Blume–Emery–Griffiths model on the simple cubic lattice, with J₁, J₂, K₁ and D

The infinite simple cubic lattice consists of the integer points (x, y, z), with metric R² = x² + y² + z². Each site has a spin S = 0 or ±1, and H = Σ J SᵢSⱼ + Σ K Sᵢ²Sⱼ² + Σ D Sᵢ², counting each pair once, with couplings labelled by symmetry class.

class | R² | example | pairs per site
1 | 1 | (0,0,0) to (1,0,0) | 3
2 | 2 | (0,0,0) to (1,1,0) | 6

Bound the ground-state energy per site, E₀, for (J₁, J₂, K₁, D) = (−3, 2, −2, 2), (−3, 1, 1, 7), (3, 1, 1, 1), (−5, 3, 4, 3), (3, 3, −3, 1) and (3, −1, 1, 1).

With spatial averages Q = ⟨S²⟩, C = ⟨SᵢSⱼ⟩ and X = ⟨Sᵢ²Sⱼ²⟩, the energy per site is E = 3J₁C₁ + 6J₂C₂ + 3K₁X₁ + DQ. An inequality that holds in every state of a small cluster can be averaged over all the cluster's symmetry images. That makes it a linear constraint on these moments in any configuration, periodic or not. Below, a, b, c, … are the values on a cluster's sites, in order, and brackets give the classes of their pairs. Each step adds a constraint that the last optimum violates, and minimizes E again. The steps were picked from a wider search, with the final certificate known.

For (−3, 2, −2, 2), E = 2Q − 9C₁ + 12C₂ − 6X₁. Term by term, E ≥ −27 at the moments (Q, C₁, C₂, X₁) = (0, 1, −1, 1).
On the pair a (0,0,0), b (1,0,0) [in class 1], the integer N = a−b has ⟨N⟩ = 0 and ⟨N²⟩ = 2Q − 2C₁, so N(N−1) ≥ 0 gives L₁ = Q − C₁ ≥ 0. It was −1 at the last optimum; now linear programming gives E ≥ −25 at (1, 1, −1, 1).
On the right triangle a (0,0,0), b (1,0,0), c (0,1,0) [ab, ac in class 1; bc in 2], (2a−b−c)(2a−b−c−1) ≥ 0 gives L₂ = 3Q − 4C₁ + C₂ ≥ 0. It was −2; now E ≥ −41/2 at (1, 1/2, −1, 1).
On (1,0,0), (0,1,0), (0,0,1) [all pairs in class 2], ab + ac + bc ≥ −1 in all 3³ states, so L₃ = 1 + 3C₂ ≥ 0. It was −2; now E ≥ −14 at (1, 2/3, −1/3, 1).
On the sites of L₂, 2a² + b² + c² − 2ab − 2ac + 2bc − a²b² − a²c² ≥ 0 in all 3³ states, so L₄ = 2Q − 2C₁ + C₂ − X₁ ≥ 0. It was −2/3; now E ≥ −11 at (1, 1/3, −1/3, 1).
The certificate is E + 11 = (5/2)L₃ + (9/2)L₄ + 7(1 − Q) + (3/2)(1 − X₁), in which no term is negative. From above, a search of periodic cells suggests S = −1 where z ≡ 0 mod 2; otherwise S = +1 (2-site cell). Per cell SᵢSⱼ sums to 2 over 6 and −4 over 12 pairs, which matches the optimum, so E₀ = −11.
Relative to the ordering energy (a uniformly random configuration’s energy minus this one’s), −4/3 + 11 = 29/3, the gap went 166%, 145%, 98%, 31%, 0, and dropping one constraint reopens it to 52% (L₃) or 31% (L₄). For general couplings the multipliers are (J₁ + 4J₂)/2 on L₃, −3J₁/2 on L₄, −3J₁ − D on (1 − Q) and (3J₁ − 6K₁)/2 on (1 − X₁). Varying D alone, the proof holds for D ≤ 9.

For (−3, 1, 1, 7), E = 7Q − 9C₁ + 6C₂ + 3X₁. With L₁ to L₄, E ≥ −7/6 at (1/3, 1/6, −1/3, 0).
On the sites of L₁, −ab + a²b² ≥ 0 in all 3² states, so L₅ = −C₁ + X₁ ≥ 0. It was −1/6; now E ≥ −5/6 at (1/6, 0, −1/3, 0).
On (0,0,0), (1,1,0) [in class 2], a² + b² + 2ab ≥ 0 in all 3² states, so L₆ = Q + C₂ ≥ 0. It was −1/6; now E ≥ −1/3 at (1/3, 1/9, −1/3, 1/9).
On the sites of L₃, a² + b² + c² + 2ab + 2ac + 2bc ≥ 0 in all 3³ states, so L₇ = Q + 2C₂ ≥ 0. It was −1/3; now E ≥ 0 at (0, 0, 0, 0).
The certificate is E = (8/5)L₂ + (13/5)L₅ + (11/5)L₇ + (2/5)X₁. Take S = 0 everywhere. Per cell SᵢSⱼ sums to 0 over 3 and 0 over 6 pairs, which matches the optimum, so E₀ = 0.
Relative to the ordering energy, 6, the gap went 19%, 14%, 5.6%, 0, and dropping one constraint reopens it to 18% (L₅) or 5.6% (L₇). Dropping just L₂ costs nothing. As C₁ = −L₅ + X₁, any configuration within ε of E₀ has −(5/13)ε ≤ C₁ ≤ (5/2)ε.

For (3, 1, 1, 1), E = Q + 9C₁ + 6C₂ + 3X₁. With L₁ to L₇, E ≥ −31/3 at (2/3, −1, −1/3, 0).
On the sites of L₁, ab + a²b² ≥ 0 in all 3² states, so L₈ = C₁ + X₁ ≥ 0. It was −1; now E ≥ −22/3 at (2/3, −1, −1/3, 1).
On the sites of L₁, a² + b² − 2a²b² ≥ 0 in all 3² states, so L₉ = Q − X₁ ≥ 0. It was −1/3; now E ≥ −7 at (1, −1, −1/3, 1).
On the tetrahedron a (0,0,0), b (1,0,0), c (0,1,0), d (0,0,1) [ab, ac, ad in 1; bc, bd, cd in 2], 3ab + 3ac + 3ad + 2bc + 2bd + 2cd + a²b² + a²c² + a²d² ≥ −2 in all 3⁴ states, so L₁₀ = 2 + 9C₁ + 6C₂ + 3X₁ ≥ 0. It was −6; now E ≥ −16/9 at (2/9, −2/9, −1/9, 2/9).
On the regular tetrahedron a (0,0,0), b (1,1,0), c (1,0,1), d (0,1,1), add these lines, whose means follow the arrows:
  a² + b² + c² + d² → 4Q
  2(ab + ac + ad + bc + bd + cd) → 12C₂
Over 3⁴ states the least sum is 0, so L₁₁ = Q + 3C₂ ≥ 0. It was −1/9; now E ≥ −7/4 at (1/4, −1/4, −1/12, 1/4).
On the square a (0,0,0), b (1,0,0), c (0,1,0), d (1,1,0), add:
  a² + b² + c² + d² → 4Q
  2(ab + ac + bd + cd) → 8C₁
  2(ad + bc) → 4C₂
Over 3⁴ states the least sum is 0, so L₁₂ = Q + 2C₁ + C₂ ≥ 0. It was −1/3; now E ≥ −3/2 at (1/2, −1/6, −1/6, 1/6).
The certificate is E + 3/2 = (3/4)L₈ + (3/4)L₁₀ + (1/4)L₁₁ + (3/4)L₁₂. Take S = −1 at (0,0,0); S = +1 at (1,0,0); otherwise S = 0, with periods (1,1,1), (1,−1,1), (−1,1,1) (4-site cell). Per cell SᵢSⱼ sums to −2 over 12 and −4 over 24 pairs, which matches the optimum, so E₀ = −3/2.
Relative to the ordering energy, 2 + 3/2 = 7/2, the gap went 252%, 167%, 157%, 7.9%, 7.1%, 0, and dropping one constraint reopens it to 2.9% (L₈), 43% (L₁₀), 1.6% (L₁₁) or 7.1% (L₁₂). The simpler choice of S = −1 where y + z ≡ 0 mod 2; otherwise S = +1 (2-site cell) has moments (1, −1/3, −1/3, 1), so the certificate's nonzero term is L₈ = 2/3, and it lies (3/4)·(2/3) = 1/2 above the lower bound.

For (−5, 3, 4, 3), E = 3Q − 15C₁ + 18C₂ + 12X₁. With L₁ to L₁₂, E ≥ −14/3 at (1, 5/9, −1/3, 5/9).
On the square a (0,0,0), b (1,0,0), c (0,1,0), d (1,1,0) [ab, ac, bd, cd in 1; ad, bc in 2], N = a−b−c+d has ⟨N⟩ = 0 and ⟨N²⟩ = 4Q − 8C₁ + 4C₂, so N(N−1) ≥ 0 gives L₁₃ = Q − 2C₁ + C₂ ≥ 0. It was −4/9; now E ≥ −4 at (1, 1/3, −1/3, 1/3).
On the tetrahedron a (0,0,0), b (1,0,0), c (0,1,0), d (0,0,1), add:
  −2a² → −2Q
  −(ab + ac + ad) → −3C₁
  2(bc + bd + cd) → 6C₂
  a²b² + a²c² + a²d² → 3X₁
Over 3⁴ states the least sum is −2, so L₁₄ = 2 − 2Q − 3C₁ + 6C₂ + 3X₁ ≥ 0. It was −2; now E ≥ −2 at (1/2, 1/6, −1/6, 1/6).
The certificate is E + 2 = 9L₅ + (7/2)L₁₁ + (3/2)L₁₃ + L₁₄. Take S = −1 at (0,0,0); S = +1 at (0,1,1); otherwise S = 0, with periods (1,0,0), (0,2,0), (0,0,2) (4-site cell). Per cell SᵢSⱼ sums to 2 over 12 and −4 over 24 pairs, which matches the optimum, so E₀ = −2.
Relative to the ordering energy, 22/3 + 2 = 28/3, the gap went 29%, 21%, 0, and dropping one constraint reopens it to 13% (L₅), 7.5% (L₁₁), 3.6% (L₁₃) or 21% (L₁₄). For general couplings the multipliers are (3J₁ − 6J₂ + 15K₁ + 3D)/4 on L₅, (2J₁ + 2J₂ + 2K₁ + D)/2 on L₁₁, (−3J₁ − 3K₁)/2 on L₁₃ and (2J₂ − J₁ − K₁ − D)/4 on L₁₄. Varying J₂ alone, the proof holds for 1 ≤ J₂ ≤ 9. Below 1 the structure is beaten by S = 0 everywhere, with moments (0, 0, 0, 0). Above 9 it is beaten by S = −1 where z ≡ 0 mod 2; otherwise S = +1 (2-site cell), with moments (1, 1/3, −1/3, 1).

For (3, 3, −3, 1), E = Q + 9C₁ + 18C₂ − 9X₁. With L₁ to L₁₄, E ≥ −17 at (1, −1/3, −1/3, 1).
The certificate is E + 17 = L₁₀ + 4L₁₁ + 3(1 − Q) + 12(1 − X₁). Take S = −1 where y + z ≡ 0 mod 2; otherwise S = +1 (2-site cell). Per cell SᵢSⱼ sums to −2 over 6 and −4 over 12 pairs, which matches the optimum, so E₀ = −17.
As C₁ = −1/3 + (1/9)L₁₀ − (2/9)L₁₁ − (2/9)(1 − Q) + (1/3)(1 − X₁), any configuration within ε of E₀ has −1/3 − (2/27)ε ≤ C₁ ≤ −1/3 + (1/9)ε.

For (3, −1, 1, 1), E = Q + 9C₁ − 6C₂ + 3X₁. With L₁ to L₁₄, E ≥ −11 at (1, −1, 1, 1).
The certificate is E + 11 = 4L₈ + L₉ + 5(1 + C₁) + 6(1 − C₂). Take S = −1 where x + y + z ≡ 0 mod 2; otherwise S = +1 (2-site cell). Per cell SᵢSⱼ sums to −6 over 6 and 12 over 12 pairs, which matches the optimum, so E₀ = −11.
Relative to the ordering energy, 2 + 11 = 13, dropping one constraint reopens the gap to 17% (L₈). Dropping just L₉ costs nothing. The simpler choice of S = 0 everywhere has moments (0, 0, 0, 0), so the certificate's nonzero terms are 1 + C₁ = 1 and 1 − C₂ = 1, and it lies 5·1 + 6·1 = 11 above the lower bound.

The searches whose results were kept took 0.6 s.